Proving the ground-state spin of a seven-site cluster with 10 bonds as the repulsion varies

The seven sites have one orbital each, and the 10 bonds are 1–2–3–4–5, 1–3, 1–6, 1–7, 2–5, 3–6 and 3–7. The Hamiltonian is H = −t Σ hᵢⱼ + U Σ nᵢ↑nᵢ↓, where hᵢⱼ = Σσ (c†ᵢσ cⱼσ + h.c.) hops along a bond. Here t = 1, so energies are in units of t.

E(S) is the finite model's lowest energy with nine electrons and total spin S. Which spin is lowest at each point of 12 ≤ U ≤ 24?

Lower bounds are rounded down, intervals where the spin is proved are rounded inwards, and those that contain a crossing outwards. Percentages come from the printed intervals.

The one-electron levels are −3.207, −1.191, −0.192, 0, 0.828, 1.383 and 2.380, so nine free electrons leave an open shell, with one in the orbital at 0.828. Values on a grid prove nothing in between, but each E is a minimum of functions linear in U, and so is concave. It therefore lies above the chord through any two lower bounds, between their points, and below the straight line ⟨H(U)⟩ of any one trial state, whose slope is that state's number of doubly occupied sites. The lower bounds below come from verified Cholesky factorizations (the numbers of multiplets are 490 for S = 1/2 and 224 for S = 3/2; 0.2 s in all), and the lines from the lowest state at each point, rounded upwards.

U | E(1/2) ≥ | line above E(1/2) | E(3/2) ≥ | line above E(3/2) | other spins ≥
12 | 18.9735 | −5.6473 + 2.0518U | 19.0462 | −5.3641 + 2.0343U | 19.6022
17.5 | 30.1743 | −5.2753 + 2.0257U | 30.1781 | −5.1146 + 2.0168U | 30.6022
18 | 31.1868 | −5.2516 + 2.0244U | 31.1862 | −5.0988 + 2.0159U | 31.6022
24 | 43.2978 | −5.0392 + 2.0141U | 43.2579 | −4.9579 + 2.009U | 43.6022

The lines above E(1/2) from U = 12 and 17.5 meet at U ≈ 14.25287, at a height of 23.5967. The nearest rival chord, under E(3/2), is at 23.6060 there and clears both ends too, so S = 1/2 on that whole interval. Between U = 17.5 and 18, the chord under E(3/2) minus the line −5.2753 + 2.0257U above E(1/2) goes from 0.00365 to −0.0011, which gives S = 1/2 from 17.5 up to 17.88. The points were chosen one at a time, each near the middle of a long stretch that was still open. Using every interval's chords and the lines from its two ends, they decide this much:

point added | proved | share of the range left open
12 and 24 | S = 1/2 on (12, 14.1); S = 3/2 on (21.8, 24) | 64%
18 | S = 1/2 on (12, 16.68); S = 3/2 on (18.24, 24) | 13%
17.5 | S = 1/2 on (12, 17.88); S = 3/2 on (18.24, 24) | 3.0%

The doublet and the quartet cross somewhere in 17.88 ≤ U ≤ 18.24. At U = 18 their lines' slopes are 2.0244 and 2.0159, so raising U favours the quartet.